Density-matrix bounds for triplet ClO⁺ as its bond stretches, (8e, 6o)

The bond length is set to r = 1.3, 1.49, 1.8, 2.2, 2.5, 3 and 3.7 Å. At each point H is the Coulomb Hamiltonian of 8 electrons in the 6 natural orbitals of a ³A₂ CASSCF/cc-pVDZ solution, with 8 inner orbitals (6 a₁, 1 b₁, 1 b₂) kept full. The orbitals are instead those of ³B₁ at 3 and 3.7 Å. This finite model is defined by its integrals in double precision, and its lower bounds say nothing about the continuum.

Orbitals at 1.49 Å (C2v labels; main atomic weights):
1 (b₁), 2 (b₂): π; Cl 3p 61%, O 2p 38%
3 (a₁): σ; O 2p 57%, Cl 3p 39%
4 (b₁), 5 (b₂): π*; O 2p 61%, Cl 3p 39%
6 (a₁): σ*; Cl 3p 48%, O 2p 31%

E(r) is H's lowest triplet eigenvalue, in millihartree (mEh) from −533.846 hartree. The correlation energy will mean its depth below Φ, the high-spin determinant of these orbitals with most weight in that state. How do the lower bounds hold up along this path, and what do they prove about its shape?

Energy bounds are rounded outwards (lower ones down, upper ones up). The gaps and percentages that follow come from the printed numbers.

⟨H⟩ is linear in the one- and two-electron density matrices (the moments), so its minimum under conditions that every state obeys is a lower bound, here certified in interval arithmetic. The minimizing moments are called the optimum. With annihilators a, occupations n = a†a and their total N, ⟨B†B⟩ ≥ 0 for any linear combination B of monomials aa (D), a†a† (Q) or a†a (G). For aaa (T1) or a†aa (T2), the three-electron terms cancel in ⟨B†B + BB†⟩ ≥ 0. With S_z = S = 1, the sum rules are ⟨X(N↑ − 5)⟩ = ⟨X(N↓ − 3)⟩ = ⟨XS₊⟩ = 0 for X = 1 or a†a.

Full CI gives the trial state Ψ, which is numerically exact, so the gaps below are the lower bounds' own slack.
r | state | natural occupations | weight of Φ | correlation energy | E ≤
1.3 Å | ³A₂ | 1.98 1.98 1.98 1.02 1.02 0.03 | 0.96 | 60.1 | −18.240
1.49 Å | ³A₂ | 1.96 1.96 1.95 1.04 1.04 0.05 | 0.94 | 86.1 | −86.356
1.8 Å | ³A₂ | 1.94 1.94 1.89 1.06 1.06 0.12 | 0.88 | 124 | −64.37
2.2 Å | ³A₂ | 1.98 1.98 1.79 1.02 1.02 0.22 | 0.84 | 104 | −7.82
2.5 Å | ³A₂ | 1.99 1.99 1.63 1.00 1.00 0.38 | 0.74 | 117 | 16.29
3 Å | ³B₁ | 2.00 2.00 1.04 1.00 1.00 0.96 | 0.36 | 306 | 21.4
3.7 Å | ³B₁ | 2.00 2.00 1.01 1.00 1.00 0.99 | 0.34 | 336 | 26.4
At 3 Å and 3.7 Å, Φ is a poor reference. It may lie well above the Hartree–Fock determinant, which would make the relative gaps there look smaller.

Lower bounds, with each gap as a share of the correlation energy:
r | DQ | DQG | DQG+T1 | DQG+T1+T2
1.3 Å | −171.6 (255%) | −19.464 (2.0%) | −19.166 (1.5%) | −18.255 (0.025%)
1.49 Å | −339 (293%) | −89.33 (3.5%) | −88.58 (2.6%) | −86.715 (0.42%)
1.8 Å | −492 (345%) | −73.18 (7.1%) | −71.12 (5.4%) | −67.65 (2.6%)
2.2 Å | −541 (513%) | −26.18 (18%) | −22.29 (14%) | −15.51 (7.4%)
2.5 Å | −583 (512%) | −8.2 (21%) | −2.80 (16%) | 3.96 (11%)
3 Å | −684 (231%) | −19.8 (13%) | −8.1 (9.6%) | −3.7 (8.2%)
3.7 Å | −752 (232%) | −25.4 (15%) | −12.4 (12%) | −8.9 (11%)
mean seconds | 0.04 | 0.1 | 0.2 | 0.8

Next is the DQG optimum, uncertified. An eigenvalue is the least value of a condition's mean square over B with coefficients of norm 1 (– if above −10⁻⁵). At 2.5 Å, 3 Å and 3.7 Å another triplet is so close that the optimum may resemble a mixture of states.
r | DQG gap | largest difference from Ψ's occupations | T1 eigenvalue | T2 eigenvalue | gap closed by T1
1.3 Å | 1.224 | 0.0016 | −0.00051 | −0.0013 | 24%
1.49 Å | 2.974 | 0.0052 | −0.0023 | −0.0038 | 25%
1.8 Å | 8.81 | 0.029 | −0.012 | −0.013 | 23%
2.2 Å | 18.36 | 0.10 | −0.016 | −0.030 | 21%
2.5 Å | 24.49 | 0.23 | −0.023 | −0.034 | 22%
3 Å | 41.2 | 0.65 | −0.027 | −0.038 | 28%
3.7 Å | 51.8 | 0.66 | −0.019 | −0.037 | 25%

At 1.49 Å, Ψ has the leading weights |222110⟩ 0.938, |112220⟩ 0.024, |121211⟩ 0.013 (digits are occupations of that point's natural orbitals, in order). The DQG optimum violates T1, for example on orbitals 1 [π], 3 [σ], 4 [π*] and 6 [σ*]. Take B₁ = a₆↓a₆↑a₄↓ and B₂ = a₆↓a₃↓a₁↑ (braces are anticommutators).
rounded mean of | Ψ | DQG
{B₁†, B₁} = n₄↓n₆↑n₆↓ + (1−n₄↓)(1−n₆↑)(1−n₆↓) = 1 − n₄↓ − n₆↑ − n₆↓ + n₄↓n₆↑ + n₄↓n₆↓ + n₆↑n₆↓ | 0.93935 | 0.93374
{B₂†, B₂} = n₁↑n₃↓n₆↓ + (1−n₁↑)(1−n₃↓)(1−n₆↓) | 0.00071 | 0.00004
{B₁†, B₂} = [n₆↓ + (1−n₆↓)]a†₄↓a†₆↑a₃↓a₁↑ = a†₄↓a†₆↑a₃↓a₁↑ | 0.01553 | 0.01861
In the last column the cross term's size exceeds the Cauchy–Schwarz limit √(0.93374×0.00004) = 0.00611. For B = B₁ − 32B₂, ⟨B†B + BB†⟩ = 0.93374 + 1024×0.00004 − 64×0.01861 = −0.21634, against 0.67247 in Ψ. Alone, this 2×2 block gives E ≥ −89.29, closing 1.3% of the gap.

That optimum also violates T2, for example on orbitals 1 [π], 3 [σ], 4 [π*] and 6 [σ*]. Take B₁ = a†₆↑a₃↓a₁↓ and B₂ = a†₁↑a₄↓a₁↓.
rounded mean of | Ψ | DQG
{B₁†, B₁} = n₁↓n₃↓(1−n₆↑) + (1−n₁↓)(1−n₃↓)n₆↑ = n₆↑ + n₁↓n₃↓ − n₁↓n₆↑ − n₃↓n₆↑ | 0.9394 | 0.9336
{B₂†, B₂} = (1−n₁↑)n₁↓n₄↓ + n₁↑(1−n₁↓)(1−n₄↓) | 0.0003 | 0.0000
{B₁†, B₂} = [n₁↓ + (1−n₁↓)]a†₁↑a†₃↓a₆↑a₄↓ = a†₁↑a†₃↓a₆↑a₄↓ | 0.0155 | 0.0186
In the last column B₂ has a mean square of about zero, which by Cauchy–Schwarz leaves no room for such a cross term. For B = B₁ − 32B₂, ⟨B†B + BB†⟩ = 0.9336 + 1024×0.0000 − 64×0.0186 = −0.2568, against 0.2546 in Ψ. Alone, this 2×2 block gains next to nothing.

At 3.7 Å, where the DQG gap is largest in mEh, Ψ has the leading weights |222110⟩ 0.338, |221111⟩ 0.333, |220112⟩ 0.329. The DQG optimum violates T2, for example on orbitals 1 [Cl 3pπ], 3 [π], 5 [O 2pπ] and 6 [π*]. Take B₁ = a†₅↑a₆↓a₁↓ and B₂ = a†₅↑a₃↓a₁↓.
rounded mean of | Ψ | DQG
{B₁†, B₁} = n₁↓(1−n₅↑)n₆↓ + (1−n₁↓)n₅↑(1−n₆↓) = n₅↑ − n₁↓n₅↑ + n₁↓n₆↓ − n₅↑n₆↓ | 0.000 | 0.084
{B₂†, B₂} = n₁↓n₃↓(1−n₅↑) + (1−n₁↓)(1−n₃↓)n₅↑ | 0.000 | 0.084
{B₁†, B₂} = [n₁↓(1−n₅↑) − (1−n₁↓)n₅↑]a†₆↓a₃↓ = (n₁↓ − n₅↑)a†₆↓a₃↓ | 0.000 | −0.121
In the last column the cross term's size exceeds the Cauchy–Schwarz limit √(0.084×0.084) = 0.084. For B = B₁ + B₂, ⟨B†B + BB†⟩ = 0.084 + 0.084 − 2×0.121 = −0.074, against 0.000 in Ψ. Alone, this 2×2 block gives E ≥ −24.9, closing 1.0% of the gap.

That optimum also violates T1, for example on orbitals 4 [O 2pσ] and 5 [O 2pπ]. For B = a₅↓a₄↓a₄↑, {B†, B} = n₄↑n₄↓n₅↓ + (1−n₄↑)(1−n₄↓)(1−n₅↓) = 1 − n₄↑ − n₄↓ − n₅↓ + n₄↑n₄↓ + n₄↑n₅↓ + n₄↓n₅↓ has the rounded mean 0.000 in Ψ, but −0.017 in that optimum. Alone, this inequality gains next to nothing.

One point's lower bound and another's upper bound enclose E(3.7 Å) − E(1.49 Å), which the trial energies put at 112.756.
conditions | at least | at most | width over that
DQG | −25.4 − (−86.356) = 60.956 | 26.4 − (−89.33) = 115.73 | 49%
DQG+T1 | −12.4 − (−86.356) = 73.956 | 26.4 − (−88.58) = 114.98 | 36%
DQG+T1+T2 | −8.9 − (−86.356) = 77.456 | 26.4 − (−86.715) = 113.115 | 32%
DQG proves that 1.49 Å is the lowest of these points in this orbital space, whereas DQ cannot rule out 1.3 Å, 1.8 Å, 2.2 Å, 2.5 Å, 3 Å or 3.7 Å.